Proving the ground-state spin of a square-planar d⁶ complex as the hopping varies

The cluster has seven orbitals and 10 electrons, with model parameters in eV:
- ion A: orbitals xz, yz, xy, z² and x²−y² at ε = −14.2, with x²−y² raised by 0.5; U = 4, J = 0.8
- ligand L: orbitals z² and x²−y² at ε = 0; no interaction
Each atom has Σ εᵢnᵢ + U Σ nᵢ↑nᵢ↓, plus Kanamori's (U − 5J/2)nᵢnⱼ − 2J Sᵢ·Sⱼ + J(c†ᵢ↑c†ᵢ↓cⱼ↓cⱼ↑ + h.c.) for each pair of its orbitals. The hopping −t Σσ (c†ᵢσ cⱼσ + h.c.) has t = 0.8 for A(z²)–L(z²); t = 1.36 for A(x²−y²)–L(x²−y²). Ligand orbitals are named after the d orbitals whose symmetry they share.

Let H(λ) be this Hamiltonian with every hopping multiplied by λ. E(S) is the finite model's lowest energy with 10 electrons and total spin S. Which spin is lowest at each point of 1 ≤ λ ≤ 2.4?

Lower bounds are rounded down, intervals where the spin is proved are rounded inwards, and those that contain a crossing outwards. Percentages come from the printed intervals.

Values on a grid prove nothing in between, but each E is a minimum of functions linear in λ, and so is concave. It therefore lies above the chord through any two lower bounds, between their points, and below the straight line ⟨H(λ)⟩ of any one trial state, whose slope is that state's hopping energy per unit λ. The lower bounds below come from verified Cholesky factorizations (the numbers of multiplets are 196 for S = 0, 210 for S = 1 and 35 for S = 2; 0.2 s in all), and the lines from the lowest state at each point, rounded upwards.

λ | E(0) ≥ | line above E(0) | E(1) ≥ | line above E(1) | E(2) ≥ | line above E(2)
1 | −54.8397 | −51.138 − 3.7016λ | −55.8118 | −53.0291 − 2.7826λ | −56.2795 | −54.5255 − 1.7538λ
1.4 | −56.3582 | −50.9327 − 3.8752λ | −56.9889 | −52.6936 − 3.0679λ | −57.0121 | −54.3602 − 1.8941λ
1.42 | −56.4358 | −50.9235 − 3.8818λ | −57.0504 | −52.6801 − 3.0776λ | −57.0500 | −54.3531 − 1.8991λ
2.22 | −59.6206 | −50.6132 − 4.0573λ | −59.6178 | −52.2892 − 3.3011λ | −58.6268 | −54.1349 − 2.0233λ
2.4 | −60.3531 | −50.5564 − 4.0819λ | −60.2144 | −52.2287 − 3.3273λ | −58.9925 | −54.0987 − 2.039λ

The lines above E(2) from λ = 1 and 1.4 meet at λ ≈ 1.1782, at a height of −56.5918. The nearest rival chord, under E(1), is at −56.3362 there and clears both ends too, so S = 2 on that whole interval. Between λ = 1 and 1.4, the chord under E(1) minus the line −54.5255 − 1.7538λ above E(2) goes from 0.4675 to −0.00808, which gives S = 2 from 1 up to 1.393. Between λ = 2.22 and 1.42, the chord under E(1) minus the line −50.6132 − 4.0573λ above E(0) goes from 0.002606 to −0.675834, which gives S = 0 from 2.22 down to 2.2170. The points were chosen one at a time, each near the middle of a long stretch that was still open. Using every interval's chords and the lines from its two ends, they decide this much:

point added | proved | share of the range left open
1 and 2.4 | S = 2 on (1, 1.33); S = 1 on (1.53, 2.17); S = 0 on (2.26, 2.4) | 21%
1.4 | S = 2 on (1, 1.417); S = 1 on (1.422, 2.191); S = 0 on (2.239, 2.4) | 3.8%
2.22 | S = 2 on (1, 1.4175); S = 1 on (1.4214, 2.2156); S = 0 on (2.217, 2.4) | 0.38%
1.42 | S = 2 on (1, 1.4195); S = 1 on (1.4198, 2.2156); S = 0 on (2.217, 2.4) | 0.12%

The quintet and the triplet cross somewhere in 1.4195 ≤ λ ≤ 1.4198. At λ = 1.42 their lines' slopes are −1.8991 and −3.0776, so raising λ favours the triplet. The triplet and the singlet cross somewhere in 2.2156 ≤ λ ≤ 2.2170. At λ = 2.22 their lines' slopes are −3.3011 and −4.0573, so raising λ favours the singlet.